TM gap above band 4 of a square photonic crystal of round rods, with plane group p4

Light in the plane of an infinite crystal obeys −∇²E = (2πν)² εE, for the field perpendicular to the plane, where ν is 1 over the vacuum wavelength. The cell is spanned by perpendicular vectors of length 1. With centres in fractional coordinates, ε = 9 in discs of radius 0.06 centred at (0, 1/2) and (1/2, 0); ε = 9 in discs of radius 0.08 centred at (0.15, 3/4), (1/4, 0.15), (3/4, 0.85) and (0.85, 1/4); and ε = 1 elsewhere. Bound max ν₄(k) and min ν₅(k) over the Brillouin zone.

Bounds, including that on |k|, are rounded outwards (lower ones down, upper ones up). So are the percentages that bound gap/midgap, which come from the printed bounds on ν.

Wave vectors are listed in the reciprocal basis, so exp(2πi G·r) is periodic for integers G = (h, j), and |G|² = h² + j². The discs fill f = 2×π×0.06² ≈ 0.02262 and 4×π×0.08² ≈ 0.08042 of the cell. So ε has mean 1.824 and Fourier coefficients 8 × Σ f F S, where F = 2J₁(x)/x at x = 2π|G| × radius, and S is the mean of exp(−2πi G·r) over the centres. These are the first few, with each entry calculated from unrounded values:

G | G² | x | F | S | coefficient
(1, 0) | 1 | 0.38, 0.50 | 0.982, 0.969 | 0, 0.294 | 0.183
(1, 1) | 2 | 0.53, 0.71 | 0.965, 0.938 | −1, 0 | −0.175
(2, 0) | 4 | 0.75, 1.01 | 0.931, 0.879 | 1, −0.655 | −0.202
(2, 1) | 5 | 0.84, 1.12 | 0.914, 0.850 | 0, 0.182 | 0.099
(1, 2) | 5 | 0.84, 1.12 | 0.914, 0.850 | 0, −0.769 | −0.421
(2, 2) | 8 | 1.07, 1.42 | 0.864, 0.768 | 1, 0.309 | 0.309
(3, 0) | 9 | 1.13, 1.51 | 0.848, 0.741 | 0, −0.476 | −0.227

Write [g] for a function's matrix in the kept plane waves. Ritz's method, with [ε], gives upper bounds. By Cauchy–Schwarz, multiplication by a positive g is at least the operator that is [1/g]⁻¹ on those waves and 0 on the rest. Apply that to g = c − ε, with a constant c > 9. The omitted waves then decouple and see ε = c. So replacing [ε] by c − [1/g]⁻¹ gives lower bounds, so long as each omitted wave has |k + G|² ≥ cν².

Symmetry and time reversal leave 1/4 of the zone, a triangle with corners Γ = (0, 0), M = (1/2, 1/2) and M′ = (1/2, −1/2). There |k| ≤ 0.7072, so c = (least omitted |G| − 0.7072)²/0.93², rounded down, serves up to ν = 0.93. Where a coarse search puts the edges:

waves | next G² | c | ν₄ at X = (1/2, 0) | ν₅ at (1/4, 0) | time
13 | 5 | 2.7 | ≤ 0.751, no lower bound | ≤ 0.909, no lower bound | 4 ms
45 | 16 | 12.5 | [0.609, 0.705] | [0.714, 0.837] | 11 ms
137 | 45 | 41.6 | [0.6820, 0.6896] | [0.8062, 0.8160] | 51 ms
349 | 113 | 113 | [0.6871, 0.6890] | [0.8122, 0.8145] | 0.4 s

With 349 waves, the symmetry points and corners have:

k | vacuum ν² | ν₄ | ν₅
Γ | 0, 1 (×4) | [0.646, 0.649] | [0.812, 0.815]
X = (1/2, 0) | 1/4 (×2), 5/4 (×4) | [0.687, 0.689] | [0.817, 0.820]
M | 1/2 (×4), 5/2 (×8) | [0.579, 0.581] | [0.869, 0.872]

The quadratic form is convex in k. So on a triangle, the top Ritz value in the centre's four lowest states is greatest at a corner, and bounds ν₄ from above. Five triangles give ν₄ ≤ 0.7434:

corners | its ν there
Γ, (1/4, 1/4), (1/2, 0) | 0.6914, 0.7077, 0.7266
Γ, (1/2, 0), (1/4, −1/4) | 0.6951, 0.7090, 0.7096
(1/4, −1/4), (1/2, 0), M′ | 0.6963, 0.7434, 0.6034
(1/4, 1/4), (1/2, 1/4), (1/2, 0) | 0.6907, 0.6579, 0.7233
(1/4, 1/4), M, (1/2, 1/4) | 0.7070, 0.5885, 0.6533

For ν₅, take the lower-bound form, replace it by its tangent in k at the centre, and add a large penalty, of rank four, on its own four lowest states there. The least eigenvalue is then at most ν₅², and concave in k, so it's least at a corner. Five triangles give ν₅ ≥ 0.7698:

corners | its ν there
Γ, (1/4, 1/4), (1/2, 0) | 0.7729, 0.8125, 0.7989
Γ, (1/2, 0), (1/4, −1/4) | 0.7698, 0.7823, 0.8086
(1/4, −1/4), (1/2, −1/4), M′ | 0.8158, 0.8391, 0.8612
(1/4, −1/4), (1/2, 0), (1/2, −1/4) | 0.8173, 0.7875, 0.8400
(1/4, 1/4), M, (1/2, 0) | 0.8191, 0.8477, 0.7781

Now bisect the worst cell repeatedly, each half keeping its parent's bound if that is better.

triangles | max ν₄ ≤ | min ν₅ ≥ | gap/midgap ≥ | time
1 + 1 | 0.8357 | 0.6101 | not proved | 0.1 s
5 + 5 | 0.7434 | 0.7698 | 3.4% | 0.6 s
20 + 20 | 0.7008 | 0.8039 | 13.7% | 2.6 s
80 + 80 | 0.6922 | 0.8117 | 15.8% | 9.9 s
240 + 240 | 0.6916 | 0.8121 | 16.0% | 29 s

So 0.6916 < ν < 0.8121 has no TM mode. Conversely ν₄ ≥ 0.6895 at (1/4, −1/8) and ν₅ ≤ 0.8145 at (1/4, 0), which encloses both edges and limits the ratio to 16.7%. Before rounding, the cutoff's uncertainty in those two levels makes up 95% of the enclosures' combined width. Those two Ritz states hold 82% and 72% of their electric energy where ε = 9.

TE modes fill this gap: band 3 runs from below 0.663 at M to above 0.929 at X = (1/2, 0).

With 145 waves and other sizes:

radius | max ν₄ | min ν₅
0.045, 0.065 | [0.761, 0.779] | [0.889, 0.901]
0.055, 0.075 | [0.702, 0.719] | [0.829, 0.848]
0.065, 0.085 | [0.656, 0.670] | [0.773, 0.788]
0.075, 0.095 | [0.616, 0.630] | [0.725, 0.740]

Raising ε anywhere lowers every frequency, so 0.719 < ν < 0.773 stays free of TM modes even if each radius errs independently by up to 0.005.